Temple and Schur bounds for Cu₄ as a centred triangle

All 4 sites are Cu²⁺ (s = 1/2). H = Σ J Sᵢ·Sⱼ over 6 bonds (model values, cm⁻¹):
J = 30 on 1–3, 1–4
J = 25 on 1–2
J = −20 on 2–3, 2–4
J = −16 on 3–4
Bound E(S), the lowest energy of total spin S, and find the ground state's spin.

Bounds are rounded outwards (lower ones down, upper ones up), and the squared elements w and the terms of Schur's sum are rounded up. Errors and differences come from the printed numbers.

With S(…) summing spins, H is H₀ = −16 S₃·S₄ − 20 S₂·S(3,4) + 30 S₁·S(2,3,4) plus V = −5 S₁·S₂. If S(3,4) and S(2,3,4) have spins a and b, H₀ has Kambe's levels ε = 2 a(a+1) − 25 b(b+1) + 15 S(S+1) + 8.25. Also −5 S₁·S₂ ≥ −5×(1/2)×(1/2) = −1.25.

By Weyl, a sector's nth level is at least its nth ε − 1.25; ρ is this bound for n = 2. Its first Kambe state has ⟨H⟩ = η ≥ E, where each bond of V adds J × projection factors × the dot product of the groups it joins. V's squared elements w to other states follow from 6j symbols, and only nonzero ones are listed. Temple gives E ≥ η − Σw/(ρ − η) if η < ρ. The Schur complement gives E ≥ L if L < ρ and Σ w/(ε − 1.25 − L) ≤ η − L.

S = 1, 3 multiplets: (a, b) = (1, 3/2) at ε = −51.5, (0, 1/2) at 19.5, (1, 1/2) at 23.5.
  η = −51.5 − 5×(1/3)×(−5/4) = −593/12, between −49.41667 and −49.41666, and ρ = 18.25.
  To (1, 1/2) at 23.5: w = 5²×2/9 < 5.556
  Temple: E ≥ −49.41667 − 5.556/67.66666 ≥ −49.4988.
  Schur: L = −49.4942 works, as 5.556/71.7442 ≤ 0.07745 ≤ 0.07753.

S = 0, 2 multiplets: (a, b) = (0, 1/2) at ε = −10.5, (1, 1/2) at −6.5.
  η = −10.5 − 5×(−3/4) = −6.75, and ρ = −7.75.
  Every w vanishes, so η is a level, but only E ≥ ρ follows.

Diagonalization certifies −49.49235 ≤ E(1) ≤ −49.49234. Errors from that upper end, relative to η − E ≈ −49.41666 + 49.49234 = 0.07568, with Schur and Ritz keeping the lowest Kambe states exactly:
  Weyl: ≥ −52.75 (4305%)
  Temple: ≥ −49.4988 (8.5%)
  1 to 2 states: ≥ −49.4942 (2.5%), ≤ −49.41666 (100%)
Second-order perturbation theory, −49.41666 − 5.556/75 ≈ −49.4907, is too high by 2.2% of η − E.

For other spins Weyl gives E(2) ≥ 7.25 from (1, 3/2). So S = 1 is lowest, by between −7.75 + 49.49234 = 41.74234 and −6.75 + 49.49235 = 42.74235 cm⁻¹.